The ground-state spin of spins 1/2 and 2 on a 10-site fragment of the face-centred cubic lattice

Sites 1, 2, 4, 5, 6, 7, 9, 10 have spin s = 2; sites 3, 8 have spin s = 1/2. H = Σ J Sᵢ·Sⱼ over 15 bonds:
J = 2 on 3–4, 3–5, 3–7, 4–8, 6–8, 7–8
J = 1 on 1–2, 1–4, 2–4, 4–6, 4–7, 5–7, 7–9, 7–10, 9–10
Without diagonalizing, which total spin from 0 to 17 has the least energy E(S)? M is the total Sᶻ.

Bounds, including those in the coupled state's steps, are rounded outwards (lower ones down, upper ones up). Differences and the percentage come from the printed bounds.

Lieb–Mattis fails on the loop 1–2–4–1, with its 3 antiferromagnetic bonds. A best collinear state turns 2, 3, 6, 7 down and frustrates 1–4, 3–7, 4–8, 9–10, for an energy −48 + 2×12 = −24 and |M| = 4. Others tie with it at |M| = 0.

S(A) sums the spins on the sites A, and a ⊗ b → c gives the sizes of two spins and of their sum. In a coupled state Sᵢ acts as gᵢS(A) (projection theorem), with g = 1 at first. Joining A to B adds the energy K times the product S(A)·S(B), where K = Σ J gᵢgⱼ over the bonds between them:
  Align S(4,5) to 4: g = 1/2.
  Align S(6,7) to 4: g = 1/2.
  S₃ with S(4,5), 1/2 ⊗ 4 → 7/2: product (15.75 − 0.75 − 20)/2 = −2.5, K = 2×2×(1/2) = 2, energy −5; g scales by (0.75 − 2.5)/15.75 = −1/9 and 10/9.
  S₁ with S₂, 2 ⊗ 2 → 2: product (6 − 6 − 6)/2 = −3, K = 1, energy −3; g scales by 1/2 and 1/2.
  S₉ with S₁₀, 2 ⊗ 2 → 2: product (6 − 6 − 6)/2 = −3, K = 1, energy −3; g scales by 1/2 and 1/2.
  S(3,4,5) with S(9,10), 7/2 ⊗ 2 → 11/2: product (35.75 − 15.75 − 6)/2 = 7, K = 0, energy 0; g scales by (15.75 + 7)/35.75 = 7/11 and 4/11.
  S(6,7) with S₈, 4 ⊗ 1/2 → 7/2: product (15.75 − 20 − 0.75)/2 = −2.5, K = 2×2×(1/2) = 2, energy −5; g scales by (20 − 2.5)/15.75 = 10/9 and −1/9.
  S(1,2) with S(6,7,8), 2 ⊗ 7/2 → 11/2: product (35.75 − 6 − 15.75)/2 = 7, K = 0, energy 0; g scales by (6 + 7)/35.75 = 4/11 and 7/11.
  S(1,2,6,7,8) with S(3,4,5,9,10), 11/2 ⊗ 11/2 → 0: product (0 − 35.75 − 35.75)/2 = −35.75, K = 4×1×(2/11)×(35/99) + 3×1×(35/99)×(35/99) + 2×2×(−7/99)×(35/99) = 5215/9801, energy < −19.022.
So min E ≤ −2×5 − 2×3 − 19.022 = −35.022, with S = 0. A matrix-product state certifies E(0) ≤ −35.432. Any sector with a lower bound above that is out.

Split H − 3.9M into solvable pieces, whose minima add up to a lower bound. M′ is a piece's own M:
  0.2 S₁·S₂ − 0.8M′ is least at 2 ⊗ 2 → 3: 0.2×0 − 0.8×3 = −2.4; likewise S₉·S₁₀
  0.8 S₃·S₄ is least at 1/2 ⊗ 2 → 3/2: 0.8×(−1.5) = −1.2; likewise S₇·S₈
  1.1 S₃·S₅ − 2.75M′ is least at 1/2 ⊗ 2 → 3/2: 1.1×(−1.5) − 2.75×(3/2) = −5.775; likewise S₆·S₈
  0.1 S₄·S(1,2,3) − 0.35M′ is least at 2 ⊗ 9/2 → 5/2: 0.1×(−11) − 0.35×(5/2) = −1.975; likewise S₇·S(8,9,10)
  0.1 S₄·S(1,2,6) − 0.35M′ is least at 2 ⊗ 6 → 4: 0.1×(−14) − 0.35×4 = −2.8; likewise S₇·S(5,9,10)
  0.4 S(1,2,4)² − 2.4M′ is least at spin 2: 0.4×6 − 2.4×2 = −2.4; likewise S(7,9,10)²
  0.25 S(3,4,7)² is least at spin 1/2: 0.25×0.75 = 0.1875; likewise S(4,7,8)²
  0.45 S(3,5,7)² − 0.8M′ is least at spin 1/2: 0.45×0.75 − 0.8×(1/2) = −0.0625; likewise S(4,6,8)²
  0.6 S(3,8)·S(4,7) is least at 1 ⊗ 4 → 3: 0.6×(−5) = −3
Bonds in several pieces get their full J: 0.8 + 0.2 = 1 on 1–2; 0.8 + 2×0.1 = 1 on 1–4; 0.8 + 0.6 + 0.5 + 0.1 = 2 on 3–4; 1.1 + 0.9 = 2 on 3–5; 0.9 + 0.6 + 0.5 = 2 on 3–7; 0.9 + 0.1 = 1 on 4–6; 2×0.5 = 1 on 4–7 (and bonds equivalent by symmetry). The pieces' fields total 2.4 + 0.8 + 2×0.35 = 3.9 on 1, 2, 4, 7, 9, 10; 2.75 + 0.8 + 0.35 = 3.9 on 3, 5, 6, 8. Subtract the squares' s(s+1) terms, 32.25. The sum is −2×2.4 − 2×1.2 − 2×5.775 − 2×1.975 − 2×2.8 − 2×2.4 + 2×0.1875 − 2×0.0625 − 3 − 32.25 = −68.1, so at M = S, E(S) ≥ −68.1 + 3.9S. That reaches −35.432 at S ≈ 8.38, and excludes S ≥ 9.

A moment bound minimizes ⟨H⟩ requiring only ⟨O†O⟩ ≥ 0 for spin polynomials O of a given degree (at degree 3, scalars and vectors on connected sites), and that S² acts as S(S+1) in the moments used. Optimality adds two facts about a sector's lowest state: ⟨[H, Sᵢ·Sⱼ×Sₖ]⟩ = 0, and ⟨[O, [H, O]]⟩ ≥ 0 for O = Σ c Sᵢ·Sⱼ. Certified bounds on E(S) (costs are for S = 0), with a dash where one wasn't run:
S | multiplets | degree 1 (17 moments, <0.1 s) ≥ | degree 2 (260, 0.2 s) ≥ | + optimality (260, 0.3 s) ≥ | + degree 3 (933, 3 s) ≥ | trial ≤
0 | 4165 | −44.486 | −35.681 | −35.663 | −35.626 | −35.432
1 | 11,845 | −44.293 | −35.457 | −35.421 | −35.342 | −35.208
2 | 17,740 | −43.831 | −34.954 | – | – | –
3 | 21,140 | −43.105 | −34.160 | – | – | –
4 | 21,880 | −42.115 | −33.065 | – | – | –
5 | 20,320 | −40.863 | −31.657 | – | – | –
6 | 17,185 | −39.348 | −29.931 | – | – | –
7 | 13,321 | −37.571 | −27.893 | – | – | –
8 | 9479 | −35.528 | −25.540 | – | – | –
The spins not listed are already excluded.

Degree 1 removes none; degree 2 removes S = 2 to 8; optimality removes S = 1. E(0) is enclosed to 0.194 (0.55% of 35.432). So the ground state has S = 0. The lowest level of another spin lies between −35.342 + 35.432 = 0.09 and −35.208 + 35.626 = 0.418 higher. In H − hM, no higher spin crosses before h = 0.09.

Uncertified, symmetrized ⟨Sᵢ·Sⱼ⟩ at S = 0 in the last relaxation (trial state in brackets), for one bond of each symmetry class: −3.98 (−3.00) on 1–2, −1.98 (−2.47) on 1–4, −1.15 (−1.13) on 3–4, −1.31 (−1.32) on 3–5, 0.79 (0.78) on 3–7, −4.56 (−4.46) on 4–6, −3.96 (−3.92) on 4–7.